Cutting an acyclic C₁₄H₁₆ non-Kekulé diradical into fragments: lower bounds in the Hubbard model

The molecule is C₁₄H₁₆, with the SMILES [CH2]C=CC(C([CH2])=C)=C(C=C)C=CC=C. Its 14 carbons, numbered in that order, have one π orbital each, and the 13 bonds are 1–2–3–4–5–6, 8–9–10, 11–12–13–14, 4–8, 5–7 and 8–11. The Hamiltonian is H = −t Σ hᵢⱼ + U Σ nᵢ↑nᵢ↓, where hᵢⱼ = Σσ (c†ᵢσ cⱼσ + h.c.) hops along a bond. Here t = 1 and U = 8, so energies are in units of t.

We bound E₀, the lowest energy of this finite lattice model with 14 π electrons, using interacting pieces of at most six atoms.

Bounds are rounded outwards (lower ones down, upper ones up). Gaps and percentages come from the printed numbers.

From above, the best determinant found, which breaks spin symmetry with |n↑ − n↓| up to 0.97, gives −3.191 and a matrix-product state of bond dimension 200 gives E₀ ≤ −4.264, with a hopping energy of −8.07. For a lower bound, put xᵢ = nᵢ − 1 and qᵢ = xᵢ²/2. Since Σxᵢ = 0, the on-site terms equal 8Σqᵢ. If H is cut into pieces, E₀ is at least the sum of their lowest eigenvalues, each taken over all electron numbers N and spins S (Anderson's bound).

Start with the stars (an atom and its neighbours). A piece that lies inside a larger one is dropped. Each term is shared equally among those of the nine pieces that contain it. Like pieces share a row.

piece | how many | N, S | energy ≥
−h₁₂ − (1/2)h₂₃ + 8q₁ + 4q₂ + (8/3)q₃ | 2 | 3, 1/2 | −0.69941
−(1/2)(h₂₃ + h₃₄) + 4q₂ + (8/3)q₃ + 2q₄ | 1 | 3, 1/2 | −0.48862
−(1/2)(h₃₄ + h₄₅ + h₄₈) + (8/3)q₃ + 2(q₄ + q₈) + 4q₅ | 2 | 4, 1 | −0.71372
−(1/2)h₄₅ − (h₅₆ + h₅₇) + 2q₄ + 4q₅ + 8(q₆ + q₇) | 1 | 4, 1 | −1.01567
−(1/2)h₈₉ − h₉,₁₀ + 2q₈ + 4q₉ + 8q₁₀ | 1 | 3, 1/2 | −0.71153
−(1/2)(h₈,₁₁ + h₁₁,₁₂) + 2q₈ + (8/3)(q₁₁ + q₁₂) | 1 | 3, 1/2 | −0.52816
−(1/2)(h₁₁,₁₂ + h₁₂,₁₃) + (8/3)(q₁₁ + q₁₂) + 4q₁₃ | 1 | 3, 1/2 | −0.45751

So E₀ ≥ −2×0.69941 − 0.48862 − 2×0.71372 − 1.01567 − 0.71153 − 0.52816 − 0.45751 = −6.02775. The pieces' ground states disagree: ⟨h₃₄⟩ is 0.84 in {3, 4, 5, 8} but 1.10 in {2, 3, 4} (the symmetry-averaged trial state has 0.65), and ⟨q₄⟩ is 0.020 in {4, 5, 6, 7} but 0.102 in {3, 4, 5, 8} (the trial state has 0.048). Moving a little of a term to the piece where it contributes the higher energy raises the sum.

The next table tunes the shares, then adds a free-electron piece that spans the whole graph (its minimum is −Σ|one-electron levels|), and then lets overlapping pieces trade terms Sᵢ·Sⱼ, xᵢxⱼ and longer hops that cancel in the sum.

pieces | how many | atoms in each | equal | tuned | free piece | trades | gap/hopping energy | seconds
bonds | 13 | 2 | −10.587 | −10.211 | −9.784 | −9.784 | 68% | 1.8
stars | 9 | 3–4 | −6.028 | −4.859 | −4.859 | −4.776 | 6.3% | 3.2
connected triples | 15 | 3 | −6.643 | −5.591 | −5.591 | −5.475 | 15% | 4.2
connected sets of four | 20 | 4 | −6.701 | −4.725 | −4.725 | −4.616 | 4.4% | 27
bonds with all their neighbours | 8 | 4–6 | −6.003 | −4.584 | −4.584 | −4.503 | 3.0% | 32

For the bonds with all their neighbours, the three steps remove 82%, 0% and 5% of the equal shares' gap.

Here is a whole certificate on the bonds with all their neighbours, with the shares from the column “tuned” rounded. A piece's slack is its mean in the trial state less its bound.

piece | copies | N, S | energy ≥ | slack
−(h₁₂ + h₂₃) − 0.41h₃₄ + 8(q₁ + q₂) + 6.82q₃ − 0.22q₄ | 1 | 3, 1/2 or 5, 1/2 | −0.893 | 0.044
−0.01(h₃₄ + h₄₈) + 0.06q₃ + 0.08q₄ | 1 | 3, 1/2 | −0.011 | 0.005
−0.43h₃₄ − 0.91h₄₅ − 0.37h₄₈ − (h₅₆ + h₅₇) + 0.82q₃ + 6.16q₄ + 8.01q₅ + 8(q₆ + q₇) − 0.11q₈ | 1 | 6, 0 | −1.210 | 0.062
−0.15h₃₄ − 0.09(h₄₅ + h₈,₁₁) − 0.22h₄₈ − 0.07h₈₉ + 0.3q₃ + 1.97q₄ − 0.01q₅ + 1.43q₈ + 0.06q₉ + 0.09q₁₁ | 1 | 6, 0 | −0.206 | 0.040
−0.21h₄₈ − 0.76h₈₉ − 0.23h₈,₁₁ − h₉,₁₀ − 0.04q₄ + 3.51q₈ + 7.73q₉ + 8q₁₀ + 0.43q₁₁ | 1 | 5, 1/2 | −0.800 | 0.050
−0.19h₄₈ − 0.17h₈₉ − 0.56h₈,₁₁ − 0.39h₁₁,₁₂ + 0.05q₄ + 3.21q₈ + 0.21q₉ + 5.63q₁₁ + 0.53q₁₂ | 1 | 5, 1/2 | −0.455 | 0.074
−0.12h₈,₁₁ − 0.23h₁₁,₁₂ − 0.08h₁₂,₁₃ − 0.04q₈ + 2.07q₁₁ + 1.37q₁₂ + 0.15q₁₃ | 1 | 3, 1/2 or 5, 1/2 | −0.162 | 0.024
−0.38h₁₁,₁₂ − 0.92h₁₂,₁₃ − h₁₃,₁₄ − 0.22q₁₁ + 6.1q₁₂ + 7.85q₁₃ + 8q₁₄ | 1 | 4, 0 | −0.858 | 0.031

So E₀ ≥ −0.893 − 0.011 − 1.210 − 0.206 − 0.800 − 0.455 − 0.162 − 0.858 = −4.595. The slacks add up to 0.330, which is this certificate's gap up to rounding, and 22% of that lies in the piece on {4, 8, 9, 11, 12}. The best entry in the table of all the cuts gives −4.503 ≤ E₀ ≤ −4.264.